The lowest δ level of CH⁶⁺ at R = 1.2, by local energies

In atomic units and in the 3D continuum, one electron has h = −∇²/2 − 6/r₁ − 1/r₂, with the two centres fixed 1.2 apart. Bound its lowest energy E with angular momentum 2 about the axis.

Final and intermediate bounds are rounded outwards (lower ones down, upper ones up), with their coefficients and those of P rounded in the safe direction. Gaps come from the printed bounds.

1. The united atom. Giving the centres 6/7 and 1/7 of the kinetic energy makes h an average of two atoms of charge 7, whose lowest level here has n = 3: E ≥ −7²/18 = −49/18 ≥ −2.72223.

2. Separation. Put ξ = (r₁ + r₂)/1.2, η = (r₂ − r₁)/1.2, x = (1 − η)/2 and ψ = ρ²e^(2iφ)·(ξ + c)^σ·e^(βη − pξ)P(x), with σ = 8.4/(2p) − 3. Then hψ/ψ + 2p²/1.2² = (GP/P − f)/(2r₁r₂), where y = 1/(ξ + c),
f = σ[2pc + σ + 5 − 2(p(c² − 1) + c(σ + 2))y + (σ − 1)(c² − 1)y²] and GP = x(1 − x)(4(p² − β²)P + 4βP′ − P″) + (1 − 2x)((6β − 6)P − 3P′).
By Barta's inequality, P > 0 and GP ≥ P·max f prove that h, at angular momentum 2, is at least −2p²/R², with R the distance between the centres. P comes from the power series, and a polynomial is nonnegative on [0, 1] if its coefficients' running sums are. Here ρ and φ are cylindrical coordinates.
At p = 1.36, σ = 8.4/2.72 − 3 ≈ 0.088235, and c = 0.55 gives f ≤ 0.5810 − 0.0352y + 0.0562y² ≤ 0.5817 for 0 < y ≤ 1/1.55.
With β = 0.9, P = 1 − 0.4x + 0.25x² has GP − 0.5817P = 0.0183 − 0.00892x + 0.142815x² + 1.20296x³ − 1.0396x⁴, with running sums 0.0183, 0.00938, 0.152195, 1.355155, 0.315555.
So E ≥ −2·1.36²/1.2² = −578/225 ≥ −2.56889.
At p = 1.357, σ = 8.4/2.714 − 3 ≈ 0.095063, and c = 0.55 gives f ≤ 0.6263 − 0.0391y + 0.0601y² ≤ 0.6263 for 0 < y ≤ 1/1.55.
With β = 1, P = 1 − 0.209x + 0.175x² + 0.034x³ has GP − 0.6263P = 0.0007 + 0.0066927x − 0.002849864x² + 1.095171464x³ − 0.882577236x⁴ − 0.114437064x⁵, with running sums 0.0007, 0.0073927, 0.004542836, 1.0997143, 0.217137064, 0.1027.
So E ≥ −2·1.357²/1.2² ≥ −2.55757.
At p = 1.3546, σ = 8.4/2.7092 − 3 ≈ 0.10055, and c = 0.548 gives f ≤ 0.66212 − 0.04088y + 0.06328y² ≤ 0.66212 for 0 < y ≤ 1/1.548.
With β = 0.8, P = 1 − 0.621x + 0.327x² − 0.079x³ + 0.029x⁴ has GP − 0.66212P = 0.00088 + 0.00694116x − 0.00431172144x² + 0.01992435872x³ − 0.01058592384x⁴ + 0.21461458112x⁵ − 0.13861317456x⁶, with running sums 0.00088, 0.00782116, 0.00350943856, 0.02343379728, 0.01284787344, 0.22746245456, 0.08884928.
So E ≥ −2·1.3546²/1.2² ≥ −2.54853.

3. A trial state. Take ρ²e^(2iφ)·e^(−1.32ξ)Y with Y = 1 + η + 0.6η² + 0.3η³. The volume element is (ξ² − η²)dξ dη. So for charges Z₁ and Z₂ and a decay rate w in ξ, ⟨h⟩ = 2⟨w²(ξ² − 1) + (1 − η²)Y′²/Y² − R(Z₁ + Z₂)ξ − R(Z₁ − Z₂)η⟩/(R²⟨ξ² − η²⟩), with separate averages over ξ and η. The prefactor is harmonic, so it only changes the weights. The weight (ξ² − 1)²e^(−2.64ξ) on ξ > 1 gives ⟨ξ⟩ ≈ 2.431101 and ⟨ξ²⟩ ≈ 6.525229. Also
Y² = 1 + 2η + 2.2η² + 1.8η³ + 0.96η⁴ + 0.36η⁵ + 0.09η⁶ and (1 − η²)Y′² = 1 + 2.4η + 2.24η² − 0.24η³ − 2.43η⁴ − 2.16η⁵ − 0.81η⁶.
The weight (1 − η²)²Y² has mean 20974/28875 on |η| < 1, and gives ⟨η⟩ = 2920/10487, ⟨η²⟩ ≈ 0.1978396 and ⟨(1 − η²)Y′²/Y²⟩ = 9138/10487. So
⟨h⟩ ≈ 2(1.32²·5.525229 + 0.8713645 − 8.4·2.431101 − 6·0.2784400)/(1.2²(6.525229 − 0.1978396)), and ⟨h⟩ ≤ −2.54479.

Result: −2.54853 ≤ E ≤ −2.54479. Relative to the trial state's total binding, 2.54479, the gaps are 7.0% (united atom), 0.95% (P of degree 2), 0.50% (P of degree 3) and 0.15% (P of degree 4). Numerical separation gives −2.54504 (uncertified), 0.00349 above the lower bound and 0.00025 below the upper. At p = 1.3546, the best functions of ξ and η would have max f ≈ 0.656059 and min GP/P ≈ 0.671879 (uncertified), where the proof has 0.66212 for both.
With the centres' own energy 6/1.2, the total lies between 2.45147 and 2.45521, at least 4.45147 above the separated limit −2.

Second case. One electron has h = −∇²/2 − 6/r₁ − 1/r₂, with the two centres fixed 3 apart.

1. The united atom. As in the last case.

2. Separation. Put ξ = (r₁ + r₂)/3, η = (r₂ − r₁)/3, x = (1 − η)/2 and ψ = ρ²e^(2iφ)·(ξ + c)^σ·e^(βη − pξ)P(x), with σ = 21/(2p) − 3. Then hψ/ψ + 2p²/3² = (GP/P − f)/(2r₁r₂), where y = 1/(ξ + c),
f = σ[2pc + σ + 5 − 2(p(c² − 1) + c(σ + 2))y + (σ − 1)(c² − 1)y²] and GP = x(1 − x)(4(p² − β²)P + 4βP′ − P″) + (1 − 2x)((6β − 15)P − 3P′).
At p = 3.25, σ = 21/6.5 − 3 ≈ 0.23077, and c = 0.73 gives f ≤ 2.303 − 0.050y + 0.083y² ≤ 2.303 for 0 < y ≤ 1/1.73.
With β = 2.5, P = 1 − 0.77x + 0.83x² has GP − 2.303P = 0.007 + 0.06331x + 3.47601x² + 11x³ − 14.3175x⁴, with running sums 0.007, 0.07031, 3.54632, 14.54632, 0.22882.
So E ≥ −2·3.25²/3² = −169/72 ≥ −2.34723.
At p = 3.224, σ = 21/6.448 − 3 ≈ 0.25682, and c = 0.724 gives f ≤ 2.5491 − 0.0513y + 0.0909y² ≤ 2.5500 for 0 < y ≤ 1/1.724.
With β = 2.5, P = 1 − 0.85x + 0.64x² − 0.14x³ + 0.19x⁴ has GP − 2.5500P = 0.024204x + 0.0610976x² + 0.13628896x³ + 5.22567088x⁴ − 2.12968768x⁵ − 3.14957376x⁶, with running sums 0, 0.024204, 0.0853016, 0.22159056, 5.44726144, 3.31757376, 0.168.
So E ≥ −2·3.224²/3² ≥ −2.30982.
At p = 3.222, σ = 21/6.444 − 3 ≈ 0.25885, and c = 0.724 gives f ≤ 2.5689 − 0.0529y + 0.0913y² ≤ 2.5690 for 0 < y ≤ 1/1.724.
With β = 2.5, P = 1 − 0.857x + 0.627x² − 0.161x³ + 0.154x⁴ + 0.089x⁵ has GP − 2.5690P = 0.002 − 0.001231x + 0.005059448x² + 0.006910824x³ + 0.001566832x⁴ + 7.71677684x⁵ − 5.52413384x⁶ − 1.470737104x⁷, with running sums 0.002, 0.000769, 0.005828448, 0.012739272, 0.014306104, 7.731082944, 2.206949104, 0.736212.
So E ≥ −2·3.222²/3² ≥ −2.30696.

3. A trial state. Take ρ²e^(2iφ)·e^(−3.1ξ)Y with Y = 1 + 2.5η + 4η² + 5η³ + 3η⁴. The weight (ξ² − 1)²e^(−6.2ξ) on ξ > 1 gives ⟨ξ⟩ = 72121/46531 and ⟨ξ²⟩ ≈ 2.499957. Also
Y² = 1 + 5η + 14.25η² + 30η³ + 47η⁴ + 55η⁵ + 49η⁶ + 30η⁷ + 9η⁸ and (1 − η²)Y′² = 6.25 + 40η + 132.75η² + 260η³ + 278η⁴ + 60η⁵ − 273η⁶ − 360η⁷ − 144η⁸.
The weight (1 − η²)²Y² has mean 51566/15015 on |η| < 1, and gives ⟨η⟩ = 44240/77349, ⟨η²⟩ = 9901/25783 and ⟨(1 − η²)Y′²/Y²⟩ ≈ 4.793210. So
⟨h⟩ ≈ 2(3.1²·1.499957 + 4.793210 − 21·1.549956 − 15·0.5719531)/(3²(2.499957 − 0.3840127)), and ⟨h⟩ ≤ −2.30215.

Result: −2.30696 ≤ E ≤ −2.30215. Relative to the trial state's total binding, 2.30215, the gaps are 18.2% (united atom), 2.0% (P of degree 2), 0.33% (P of degree 4) and 0.21% (P of degree 5). Numerical separation gives −2.30377 (uncertified). At p = 3.222, the best functions of ξ and η would have max f ≈ 2.56373 and min GP/P ≈ 2.59381 (uncertified), where the proof has 2.5690 for both.
With the centres' own energy 6/3, the total lies between −0.30696 and −0.30215, at least 1.69304 above the separated limit −2.